Delsarte–Yudin and Cohn–Woo three-point bounds for 17 particles on the sphere S⁶ with the Yukawa repulsion exp(−3r)/r

N = 17 classical particles lie on the unit sphere in ℝ⁷, and r is the chord between two. The energy E sums exp(−3r)/r over all 136 pairs, and E₀ is its minimum.

Bounds are rounded outwards (lower ones down, upper ones up). The percentages that pairs and triples leave or close come from the printed bounds, and shares of the slack are rounded so that they add up.

Write exp(−3r)/r as f(t), with t = x·y = 1 − r²/2. The zonal polynomials of S⁶ are P₁ = t, P₂ = (7t² − 1)/6, P₃ = (3t³ − t)/2, P₄ = (33t⁴ − 18t² + 1)/16, … By the addition theorem, each structure factor S_k = 1 + (2/17) Σ_pairs P_k(t) is a sum of squares. For h = Σ c_k P_k,
E = 144.5 c₀ − 8.5 h(1) + Σ_pairs (f − h) + 8.5 Σ_(k≥1) c_k S_k,
so E₀ ≥ 144.5 c₀ − 8.5 h(1) if h ≤ f and c₁, c₂, … ≥ 0.

Where should h touch f? The uniform moments are ⟨t^j⟩ = 0, 1/7, 0, 1/21, … If S₁ to S_m vanished, a particle's 16 partners would have Σ t^j = 17⟨t^j⟩ − 1 = −1, 10/7, −1, −4/21, … up to j = m. Rule m, the Gauss or Radau quadrature for these sums, puts w partners at each root t of a polynomial. As f's derivatives are nonnegative, its Hermite interpolant there is an h ≤ f. Each has c_k ≥ 0, and proves E₀ ≥ 8.5 Σ w f. The last column is the rule's own 1 + Σ w P_(m+1)(t), which no real configuration can make negative. All entries are calculated from the unrounded t and w.
m | polynomial | t (w) | f(t) | lower bound | S_(m+1)
1 | 16t + 1 | −1/16 (16) | 0.008651 | 1.176 | −1.6
2 | (t + 1)(35t − 1) | −1 (1.42), 1/35 (14.58) | 0.001239, 0.01096 | 1.3732 | −0.62
3 | 21t² + 14t − 1 | −0.732 (2.56), 0.065 (13.44) | 0.002021, 0.01209 | 1.4252 | 1.9
At m = 4, the rule has a root outside (−1, 1). Rule 3 has S₅ = 1.4, S₆ = 0.45, S₇ = 0.97, S₈ = 1.1, S₉ = 1.1, and nothing negative up to k = 16, so by duality those degrees add nothing.

For an explicit h of degree 3, round the nodes to −0.7, −0.7, 0.1, 0.1 (doubled where h is tangent). Calculated unrounded and shown to 6 decimals, f's divided differences are
order 0: 0.002147, 0.002147, 0.013316, 0.013316
order 1: 0.004125, 0.013961, 0.037172
order 2: 0.012295, 0.029015
order 3: 0.0209
h = 0.002147 + 0.004125(t + 0.7) + 0.012295(t + 0.7)² + 0.0209(t + 0.7)²(t − 0.1)
= 0.010035 + 0.028652t + 0.039464t² + 0.0209t³
= 0.015673 + 0.035619 P₁ + 0.033827 P₂ + 0.013933 P₃.
Here f − h = (t + 0.7)²(t − 0.1)² f⁽⁴⁾(ξ)/24 ≥ 0, h(1) = 0.099052 and E₀ ≥ 1.422.

Could real particles follow rule 3? Call its shells A, B. The polynomials ℓ_a = Σ ℓ_ak P_k that are 1 on shell a and 0 on the others are 0.0817 − 1.255 P₁, 0.9183 + 1.255 P₁. Sums of their products would be uniform averages, so a pair in shell c, at t, would carry 17 Σ ℓ_ak ℓ_bk P_k(t)/n_k − ℓ_a(1)δ_bc − ℓ_b(1)δ_ac triangles with the other sides a and b, where n_k = 1, 7 counts harmonics. The table uses the unrounded t and ℓ.
ab on c | Gram determinant | count
AA on A | −1.39 | −0.339
AB on A | −0.005 | 1.901
BB on A | 0.45 | 11.538
AA on B | −0.005 | 0.362
AB on B | 0.45 | 2.199
BB on B | 0.988 | 10.239
The count is negative for AA on A. The count is positive, although a negative determinant forbids the triangle, for AB on A and AA on B. About one particle, each of its B partners would see others at azimuthal cosines −0.739 (×2.199), 0.061 (×10.239), so (from the unrounded values) their structure factors on S⁵ would start 0, 0, 0.18, 1.87, 1.44, 0.34.

For three distinct particles x, y, z let u = x·y, v = x·z, p = y·z − uv and q = (1 − u²)(1 − v²). The zonal polynomials of the azimuths about x become Q₀ = 1, Q₁ = p, Q₂ = (6p² − q)/5, Q₃ = (8p³ − 3pq)/5, Q₄ = (80p⁴ − 48p²q + 3q²)/35, Q₅ = (24p⁵ − 20p³q + 3pq²)/7, … Averaged over triples, M_k[i, j] = 15⟨u^i v^j Q_k⟩ + ⟨u^(i+j) (1 − u²)^k⟩ is positive semidefinite, by the same addition theorem, and the Gram determinant requires q ≥ p². A semidefinite program adds this up to total degree D, and interval arithmetic verifies its bound.
D | moments | nearest shells t (w) with w > 0.06, uncertified | lower bound | seconds
6 | 22 | −1 (0.4), −0.65 (2.1), 0.02 (8.7), 0.14 (4.8) | 1.4365 | 0.1
8 | 40 | −0.78 (2), −0.17 (3.1), 0.09 (10.6), 0.36 (0.3) | 1.45613 | 0.5
10 | 66 | …, −0.74 (1.6), −0.52 (0.5), −0.04 (7.4), 0.15 (6.1), 0.34 (0.2) | 1.45814 | 0.4
12 | 101 | …, −0.92 (0.2), −0.68 (1.9), −0.26 (0.6), −0.002 (8.5), 0.18 (4.6) | 1.45947 | 3.8
14 | 146 | …, −0.69 (2.2), −0.34 (0.2), −0.01 (8.1), 0.09 (1.7), 0.19 (3.6) | 1.45976 | 8.0
16 | 203 | …, −0.69 (2.2), −0.53 (0.1), −0.14 (0.6), 0.01 (8.8), 0.19 (4.2) | 1.45988 | 34

The best of 1000 numerical descents has, numerically, 5 kinds of site (10 + 2 + 2 + 2 + 1), with t from −0.999 to 0.304. Its verified energy gives 1.45988 ≤ E₀ ≤ 1.46546. Pairs alone leave 2.7% of the upper bound. Triples close 28.1% of that at D = 6, 76.8% at D = 8, 81.8% at D = 10, 85.1% at D = 12, 85.8% at D = 14 and 86.1% at D = 16, leaving 0.38%.

At D = 8 the gain over pairs (uncertified) falls to 61% without M₀, 29% without M₁ and 71% without M₂. It stays above 95% without any one of q ≥ p², M₃ and M₄. At D = 16, S₁ to S₅ are 0, 0.0068, 0.13, 1.9, 1.1 in the relaxed optimum (where 0 means under 10⁻⁴) and 4.5×10⁻⁶, 0.012, 0.14, 1.9, 1.2 in the trial. On the trial, the certificate's slack comes from M₂ (60%), penalized triangles (21%), M₁ (9%), M₃ (8%) and smaller terms (2%). No pair's slack can exceed the gap, so interval bounds on it show that a ground state has every r in [0.42, 0.55] or [0.75, 2].